Borromean windows of AABB and its parts, in Gaussian wells

Particles move in the three-dimensional continuum at zero total momentum, with H = Σkᵢpᵢ² + gΣxᵢⱼ v(rᵢⱼ), p = −i∇ and v(r) = −exp(−r²). Here k = ħ²/2m is 1 for A and 1 for B, and x is 0 for AA, 1 for AB and 0 for BB. Like particles are bosons. For AAB, ABB and AABB, numbered as written, bound the critical g above which H has negative spectrum. Which can be bound while none of their parts is?

Bounds are rounded outwards (lower ones down, upper ones up), which can only narrow a proved window. The table's ratios come from the printed bounds, and are also rounded outwards.

Counting nodes at zero energy shows that p² + gv first binds at g₀ ∈ [2.684, 2.6841]. So a pair binds at g₀(kᵢ + kⱼ)/x, which is in [5.368, 5.369] for AB.
If the kinetic energy T is at least Σaᵢⱼpᵢⱼ², with each pᵢⱼ conjugate to rᵢⱼ, then H ≥ 0 for g ≤ g₀ min(a/x). The naive shares (kᵢ + kⱼ)/(number of bodies − 1) drop each pair's overall motion, and Hall and Post's (kᵢ + kⱼ)(mᵢ + mⱼ)/Σm do not. Better still, take a simplex with squared edges Dᵢⱼ, put (Dⱼₗ − Dᵢₗ)/2Dᵢⱼ of each spectator's pₗ into pᵢⱼ, match T whenever pᵢ = −pⱼ and the rest vanish, and tune D until a is nearly proportional to x. Shares and their equations are exact rationals, used unrounded, and decimals of a/x are rounded down. In the other direction, a trial state has negative energy above g = ⟨T⟩/⟨−Σxv⟩.

AAB. For AB, the naive a/x = 1 gives 2.684, and Hall and Post's 4/3 gives 3.578. Edges D₁₂ = 38 and D₁₃ = 26 give p₁₂ = (p₁ − p₂)/2 and p₁₃ = (p₁ − p₃)/2 − (3/13)p₂. Matching needs
a₁₂ + (361/338) a₁₃ = 2
(1/4) a₁₂ + (725/676) a₁₃ = 2
so T = (4/363) p₁₂² + (676/363) (p₁₃² + p₂₃²). Now a/x ≥ 1.862, and nothing binds up to 4.997. A Gaussian with ⟨r²⟩ ≈ (4.39, 3.00) has ⟨T⟩ ≤ 2.800 and ⟨Σxv⟩ ≤ −0.3849, so its energy is negative from g = 7.275.

ABB. For AB, the naive a/x = 1 gives 2.684, and Hall and Post's 4/3 gives 3.578. Edges D₁₂ = 26 and D₂₃ = 38 give p₁₂ = (p₁ − p₂)/2 + (3/13)p₃ and p₂₃ = (p₂ − p₃)/2. Matching needs
(725/676) a₁₂ + (1/4) a₂₃ = 2
(361/338) a₁₂ + a₂₃ = 2
so T = (676/363) (p₁₂² + p₁₃²) + (4/363) p₂₃². Now a/x ≥ 1.862, and nothing binds up to 4.997. A Gaussian with ⟨r²⟩ ≈ (3.00, 4.39) has ⟨T⟩ ≤ 2.800 and ⟨Σxv⟩ ≤ −0.3849, so its energy is negative from g = 7.275.

AABB. For AB, the naive a/x = 2/3 gives 1.789, and Hall and Post's 1 gives 2.684. Edges D₁₂ = 41, D₁₃ = 35 and D₃₄ = 41 give p₁₂ = (p₁ − p₂)/2, p₁₃ = (p₁ − p₃)/2 − (3/35)p₂ + (3/35)p₄ and p₃₄ = (p₃ − p₄)/2. Matching needs
a₁₂ + (1681/1225) a₁₃ = 2
(1/4) a₁₂ + (3363/2450) a₁₃ + (1/4) a₃₄ = 2
(1681/1225) a₁₃ + a₃₄ = 2
so T = (1/841) p₁₂² + (1225/841) (p₁₃² + p₁₄² + p₂₃² + p₂₄²) + (1/841) p₃₄². Now a/x ≥ 1.456, and nothing binds up to 3.907. A Gaussian with ⟨r²⟩ ≈ (3.51, 3.00, 3.51) has ⟨T⟩ ≤ 4.372 and ⟨Σxv⟩ ≤ −0.7698, so its energy is negative from g = 5.680.

Sums of correlated Gaussians (their number and time in brackets) give upper bounds. The last column is the critical g relative to the g at which one of the cluster's pairs first binds, so it is at most 1.
cluster | critical g ≥ | ≤, small basis | ≤, large basis | ratio
AAB | 4.997 | 5.380 (8, 0.1 s) | 5.329 (32, 1 s) | [0.930, 0.993]
ABB | 4.997 | 5.381 (8, 0.1 s) | 5.329 (32, 0.8 s) | [0.930, 0.993]
AABB | 3.907 | 4.714 (10, 0.3 s) | 4.703 (48, 7.2 s) | [0.727, 0.877]
AAB is bound with no bound part for 5.329 < g ≤ 5.368. ABB is bound with no bound part for 5.329 < g ≤ 5.368. AABB is bound with no bound part for 4.703 < g ≤ 4.997.